A lower bound worked in full for PO₂, (5e, 4o)

The model geometry is C2v, with these bond lengths in Å: each P–O 1.48. Angle: O1–P–O2 134°. H is the Coulomb Hamiltonian of 5 electrons in the 4 natural orbitals of a ²A₁ CASSCF/cc-pVDZ solution, with 13 inner orbitals (7 a₁, 1 b₁, 5 b₂) kept full.

Orbitals (C2v labels; main atomic weights):
1 (b₁): π(P–O); O 2p 63%, P 3p 36%
2 (a₂): nonbonding π; O 2p 97%
3 (a₁): σ*(P–O); O 2p 33%, P 3s 31%, P 3p 29%
4 (b₁): π*(P–O); P 3p 61%, O 2p 36%

With E_pq = Σ_σ a†_pσ a_qσ, and leaving out the constant energy of the nuclei and inner orbitals, H = Σ h_pq E_pq + ½ Σ (pq|rs)(E_pq E_rs − δ_qr E_ps). The integrals below, rounded to whole millihartrees (mEh), define this finite model, whose lower bounds say nothing about the continuum. Those not related to them by permutation symmetry are zero.
h₁₁ = −1973, h₂₂ = −1942, h₃₃ = −1807, h₄₄ = −1588, h₁₄ = −101
(11|11) = 400, (22|22) = 464, (33|33) = 445, (44|44) = 424, (11|22) = 416, (11|33) = 345, (11|44) = 404, (22|33) = 336, (22|44) = 414, (33|44) = 369
(12|12) = 191, (13|13) = 15, (14|14) = 95, (23|23) = 7, (24|24) = 123, (34|34) = 29
(11|14) = 39, (12|24) = 140, (13|34) = −12, (14|22) = 93, (14|33) = −9, (14|44) = 32

Enclose its lowest doublet energy E by a trial state and a certificate short enough to check.

Energy bounds are rounded outwards (lower ones down, upper ones up), and floors on eigenvalues and the certificate's constant are rounded down. Gaps come from the printed energies.

The determinant Φ with occupations |2210⟩ has E₀ = 2h₁₁ + 2h₂₂ + h₃₃ + (11|11) + (22|22) + 4(11|22) + 2(11|33) + 2(22|33) − 2(12|12) − (13|13) − (23|23) = −6151. These orthogonal functions have its spin:
E₄₂²Φ/2, with coupling to Φ (24|24) = 123, lies −2h₂₂ + 2h₄₄ − (22|22) + (44|44) − 4(11|22) + 4(11|44) − 2(22|33) + 2(33|44) + 2(12|12) − 2(14|14) + (23|23) − (34|34) = 856 above it
E₄₁²Φ/2, with coupling to Φ (14|14) = 95, lies −2h₁₁ + 2h₄₄ − (11|11) + (44|44) − 4(11|22) − 2(11|33) + 4(22|44) + 2(33|44) + 2(12|12) + (13|13) − 2(24|24) − (34|34) = 956 above it
E₃₁E₄₃Φ, with squared norm 2 and coupling to Φ −h₁₄ − (11|14) + (12|24) + 2(13|34) − 2(14|22) − (14|33) = 1
On Φ and these, H − E₀ has the lower triangle [0; 123, 856; 95, 191, 956; 1, 140, 44, 890]. The coefficients 1, −0.13, −0.07, 0.02 give E ≤ −6151 − 23.1082/1.0226 ≤ −6173.59. Full CI, which is numerically exact, gives E ≤ −6173.752, so the correlation energy E₀ − E is 22.752 mEh.

On 5 electrons, H is a sum over pairs of K = (h + h′)/4 + v, where h and h′ act on the pair's two electrons and v is their repulsion. A doublet has on average 4 singlet and 6 triplet pairs. Each costs at least K's lowest eigenvalue for its spin (the D condition). The normalized pair 11 has 2×(−1973)/4 + 400 = −586.5, and 12 has (−1973 − 1942)/4 + 416 ± 191. Here are K's blocks, as rounded lower triangles, each with a floor on its eigenvalues that was proved by exact elimination.
Singlet 11, 14, 22, 33, 44: [−586.5; 19.4, −391.3; 191.0, 198.0, −507.0; 15.0, −17.0, 7.0, −458.5; 95.0, 9.5, 123.0, 29.0, −370.0] ≥ −780.3
Singlet 12, 24: [−371.8; 207.8, −345.5] ≥ −566.9
Singlet 13, 34: [−585.0; −46.3, −450.8] ≥ −599.5
Singlet 23: at least −594.3
Triplet 12, 24: [−753.8; 72.3, −591.5] ≥ −781.4
Triplet 13, 34: [−615.0; 22.3, −508.8] ≥ −619.5
Triplet 14: at least −581.3
Triplet 23: at least −608.3
So E ≥ −4×780.3 − 6×781.4 = −7809.6, a gap of 7190% of the correlation energy.

Holes give the Q condition. The full shell has the Fock elements F₁₁ = −1973 + 400 + 2×416 − 191 + 2×345 − 15 + 2×404 − 95 = 456, F₂₂ = −1942 + 464 + 2×416 − 191 + 2×336 − 7 + 2×414 − 123 = 533, F₃₃ = −1807 + 445 + 2×345 − 15 + 2×336 − 7 + 2×369 − 29 = 687, F₄₄ = −1588 + 424 + 2×404 − 95 + 2×414 − 123 + 2×369 − 29 = 963 and F₁₄ = 10, and the energy tr(h + F) = −4671. Its 3 holes have −F for h and the same repulsion, and form 1.5 singlet and 1.5 triplet pairs.
Singlet 11, 14, 22, 33, 44: [−56.0; 48.1, −210.5; 191.0, 198.0, −69.0; 15.0, −17.0, 7.0, −242.0; 95.0, 38.2, 123.0, 29.0, −539.0] ≥ −576.3
Singlet 12, 24: [112.5; 228.0, −211.0] ≥ −328.8
Singlet 13, 34: [−211.5; −26.0, −427.0] ≥ −430.1
Singlet 23: −267.0
Triplet 12, 24: [−269.5; 52.0, −457.0] ≥ −470.5
Triplet 13, 34: [−241.5; 2.0, −485.0] ≥ −485.1
Triplet 14: −400.5
Triplet 23: −281.0
So E ≥ −4671 − 1.5×576.3 − 1.5×485.1 = −6263.1, a gap of 393%.

Subtracting squares first does better. Let γ_pq = ⟨E_pq⟩ and Γ_pq,rs = Σ_στ ⟨a†_pσ a†_qτ a_sτ a_rσ⟩ = Γ_qp,sr = Γ_rs,pq in a real state, so that ⟨H⟩ = Σ h_pq γ_pq + ½ Σ (pr|qs) Γ_pq,rs. ‖B‖² is ⟨B†B⟩ summed over any spin components, P†_pq = a†_p↑a†_q↓ + a†_q↑a†_p↓ (one term if p = q), and σ_pq = a†_p σ a_q with Pauli's matrices.
s₁ = ‖P†₁₂ + 0.6P†₂₄‖² = 2.72 − γ₁₁ − 1.36γ₂₂ − 0.36γ₄₄ − 1.2γ₁₄ + Γ₁₂,₁₂ + Γ₁₂,₂₁ + 0.36Γ₂₄,₂₄ + 0.36Γ₂₄,₄₂ + 1.2Γ₁₂,₂₄ + 1.2Γ₁₂,₄₂
s₂ = ‖P†₂₂ + 0.65P†₁₁ + 0.5P†₁₄ + 0.18P†₄₄‖² = 1.9549 − 0.6725γ₁₁ − γ₂₂ − 0.2824γ₄₄ − 0.83γ₁₄ + 0.21125Γ₁₁,₁₁ + 0.25Γ₁₄,₁₄ + 0.25Γ₁₄,₄₁ + 0.5Γ₂₂,₂₂ + 0.0162Γ₄₄,₄₄ + 0.65Γ₁₁,₁₄ + 0.65Γ₁₁,₂₂ + 0.117Γ₁₁,₄₄ + Γ₁₄,₂₂ + 0.18Γ₁₄,₄₄ + 0.18Γ₂₂,₄₄
s₃ = ‖P†₁₄ − 0.6P†₁₁ − 0.09P†₂₂ − 0.09P†₄₄‖² = 2.3762 − 1.36γ₁₁ − 0.0081γ₂₂ − 1.0081γ₄₄ + 1.38γ₁₄ + 0.18Γ₁₁,₁₁ + Γ₁₄,₁₄ + Γ₁₄,₄₁ + 0.00405Γ₂₂,₂₂ + 0.00405Γ₄₄,₄₄ − 1.2Γ₁₁,₁₄ + 0.054Γ₁₁,₂₂ + 0.054Γ₁₁,₄₄ − 0.18Γ₁₄,₂₂ − 0.18Γ₁₄,₄₄ + 0.0081Γ₂₂,₄₄
s₄ = ‖σ₁₄ − 0.8σ₂₂ + 0.12σ₃₃ − 0.09σ₄₁‖² = 0.0243γ₁₁ + 1.92γ₂₂ + 0.0432γ₃₃ + 3γ₄₄ − 2.0162Γ₁₄,₁₄ − 1.0081Γ₁₄,₄₁ − 1.92Γ₂₂,₂₂ + 0.192Γ₂₃,₂₃ + 0.384Γ₂₃,₃₂ − 0.0432Γ₃₃,₃₃ + 0.54Γ₁₁,₄₄ + 2.912Γ₁₂,₂₄ + 1.456Γ₁₂,₄₂ − 0.4368Γ₁₃,₃₄ − 0.2184Γ₁₃,₄₃
s₅ = ‖E₂₄ + 0.93E₂₁ − 0.36E₁₂ + 0.13E₄₂‖² = 0.8649γ₁₁ + 0.1465γ₂₂ + γ₄₄ + 1.86γ₁₄ + 0.9945Γ₁₂,₂₁ + 1.0169Γ₂₄,₄₂ − 0.6696Γ₁₁,₂₂ + 1.7664Γ₁₂,₂₄ − 0.4782Γ₁₄,₂₂ + 0.26Γ₂₂,₄₄
s₆ = ‖E₃₄ − 0.68E₁₃ − 0.26E₃₁‖² = 0.0676γ₁₁ + 0.4624γ₃₃ + γ₄₄ − 0.52γ₁₄ + 0.53Γ₁₃,₃₁ + Γ₃₄,₄₃ + 0.3536Γ₁₁,₃₃ − 0.52Γ₁₃,₃₄ − 1.36Γ₁₄,₃₃
s₇ = ‖σ₄₄ + 0.27σ₁₁ − 0.2σ₂₂‖² = 0.2187γ₁₁ + 0.12γ₂₂ + 3γ₄₄ − 0.2187Γ₁₁,₁₁ + 0.108Γ₁₂,₁₂ + 0.216Γ₁₂,₂₁ − 0.54Γ₁₄,₁₄ − 1.08Γ₁₄,₄₁ − 0.12Γ₂₂,₂₂ + 0.4Γ₂₄,₂₄ + 0.8Γ₂₄,₄₂ − 3Γ₄₄,₄₄
s₈ = ‖σ₁₁ − 0.78σ₂₂ − 0.43σ₄₄‖² = 3γ₁₁ + 1.8252γ₂₂ + 0.5547γ₄₄ − 3Γ₁₁,₁₁ + 1.56Γ₁₂,₁₂ + 3.12Γ₁₂,₂₁ + 0.86Γ₁₄,₁₄ + 1.72Γ₁₄,₄₁ − 1.8252Γ₂₂,₂₂ − 0.6708Γ₂₄,₂₄ − 1.3416Γ₂₄,₄₂ − 0.5547Γ₄₄,₄₄

In ⟨H⟩ − 139.7s₁ − 305s₂ − 91s₃ − 20s₄ − 29s₅ − 28.7s₆ − 56.2s₇ − 3.4s₈, these coefficients change:
constant: −2.72×139.7 − 1.9549×305 − 2.3762×91 ≥ −1192.47
γ₁₁: −1973 + 139.7 + 0.6725×305 + 1.36×91 − 0.0243×20 − 0.8649×29 − 0.0676×28.7 − 0.2187×56.2 − 3×3.4 ≈ −1554.43
γ₂₂: −1942 + 1.36×139.7 + 305 + 0.0081×91 − 1.92×20 − 0.1465×29 − 0.12×56.2 − 1.8252×3.4 ≈ −1501.87
γ₃₃: −1807 − 0.0432×20 − 0.4624×28.7 ≈ −1821.13
γ₄₄: −1588 + 0.36×139.7 + 0.2824×305 + 1.0081×91 − 3×20 − 29 − 28.7 − 3×56.2 − 0.5547×3.4 ≈ −1648.02
γ₁₄: −202 + 1.2×139.7 + 0.83×305 − 1.38×91 − 1.86×29 + 0.52×28.7 ≈ 54.19
Γ₁₁,₁₁: 200 − 0.21125×305 − 0.18×91 + 0.2187×56.2 + 3×3.4 ≈ 141.68
Γ₁₂,₁₂: 416 − 139.7 − 0.108×56.2 − 1.56×3.4 ≈ 264.93
Γ₁₂,₂₁: 191 − 139.7 − 0.9945×29 − 0.216×56.2 − 3.12×3.4 ≈ −0.29
Γ₁₃,₃₁: 15 − 0.53×28.7 ≈ −0.21
Γ₁₄,₁₄: 404 − 0.25×305 − 91 + 2.0162×20 + 0.54×56.2 − 0.86×3.4 ≈ 304.5
Γ₁₄,₄₁: 95 − 0.25×305 − 91 + 1.0081×20 + 1.08×56.2 − 1.72×3.4 = 2.76
Γ₂₂,₂₂: 232 − 0.5×305 − 0.00405×91 + 1.92×20 + 0.12×56.2 + 1.8252×3.4 ≈ 130.48
Γ₂₃,₂₃: 336 − 0.192×20 = 332.16
Γ₂₃,₃₂: 7 − 0.384×20 = −0.68
Γ₂₄,₂₄: 414 − 0.36×139.7 − 0.4×56.2 + 0.6708×3.4 ≈ 343.51
Γ₂₄,₄₂: 123 − 0.36×139.7 − 1.0169×29 − 0.8×56.2 + 1.3416×3.4 ≈ 2.82
Γ₃₃,₃₃: 222.5 + 0.0432×20 ≈ 223.36
Γ₃₄,₄₃: 29 − 28.7 = 0.3
Γ₄₄,₄₄: 212 − 0.0162×305 − 0.00405×91 + 3×56.2 + 0.5547×3.4 ≈ 377.18
Γ₁₁,₁₄: 78 − 0.65×305 + 1.2×91 = −11.05
Γ₁₁,₂₂: 191 − 0.65×305 − 0.054×91 + 0.6696×29 ≈ 7.25
Γ₁₁,₃₃: 15 − 0.3536×28.7 ≈ 4.85
Γ₁₁,₄₄: 95 − 0.117×305 − 0.054×91 − 0.54×20 ≈ 43.6
Γ₁₂,₂₄: 280 − 1.2×139.7 − 2.912×20 − 1.7664×29 ≈ 2.89
Γ₁₂,₄₂: 186 − 1.2×139.7 − 1.456×20 = −10.76
Γ₁₃,₃₄: −24 + 0.4368×20 + 0.52×28.7 = −0.34
Γ₁₃,₄₃: −18 + 0.2184×20 ≈ −13.63
Γ₁₄,₂₂: 280 − 305 + 0.18×91 + 0.4782×29 ≈ 5.25
Γ₁₄,₃₃: −24 + 1.36×28.7 ≈ 15.03
Γ₁₄,₄₄: 64 − 0.18×305 + 0.18×91 = 25.48
Γ₂₂,₄₄: 123 − 0.18×305 − 0.0081×91 − 0.26×29 ≈ 59.82
Sharing each, unrounded, among its equal moments gives new integrals, and a new K.
Singlet 11, 14, 22, 33, 44: [−493.85; 1.77, −493.35; 7.25, 3.71, −489.97; 4.85, 10.63, 7.00, −463.84; 43.60, 27.60, 59.82, 29.00, −69.66] ≥ −499.65
Singlet 12, 24: [−499.44; 2.84, −441.15] ≥ −499.58
Singlet 13, 34: [−499.10; −0.21, −497.99] ≥ −499.15
Singlet 23: at least −499.28
Triplet 12, 24: [−498.86; 0.05, −446.78] ≥ −498.87
Triplet 13, 34: [−498.68; −0.13, −498.59] ≥ −498.78
Triplet 14: at least −498.88
Triplet 23: at least −497.92
So E ≥ −1192.47 − 4×499.65 − 6×498.88 = −6184.35, a gap of 47%, and with the short trial state −6184.35 ≤ E ≤ −6173.59.

What each square buys, with the weights optimized afresh each time:
square | E ≥ with those up to it | E ≥ with all but it
s₁ | −7037 | −6476
s₂ | −6425 | −6957
s₃ | −6370.8 | −6324.0
s₄ | −6338.3 | −6258.8
s₅ | −6310.7 | −6301.9
s₆ | −6245.9 | −6242.6
s₇ | −6201.7 | −6245.9
s₈ | −6182.4 | −6201.7

A semidefinite program over all squares of aa, a†a† and a†a (DQG) certifies −6175.415 (a gap of 7.3%, in 0.04 s). Adding T1 and T2′, the sums of two squares of cubic operators whose three-electron terms cancel, gives −6173.753 (exact but for rounding).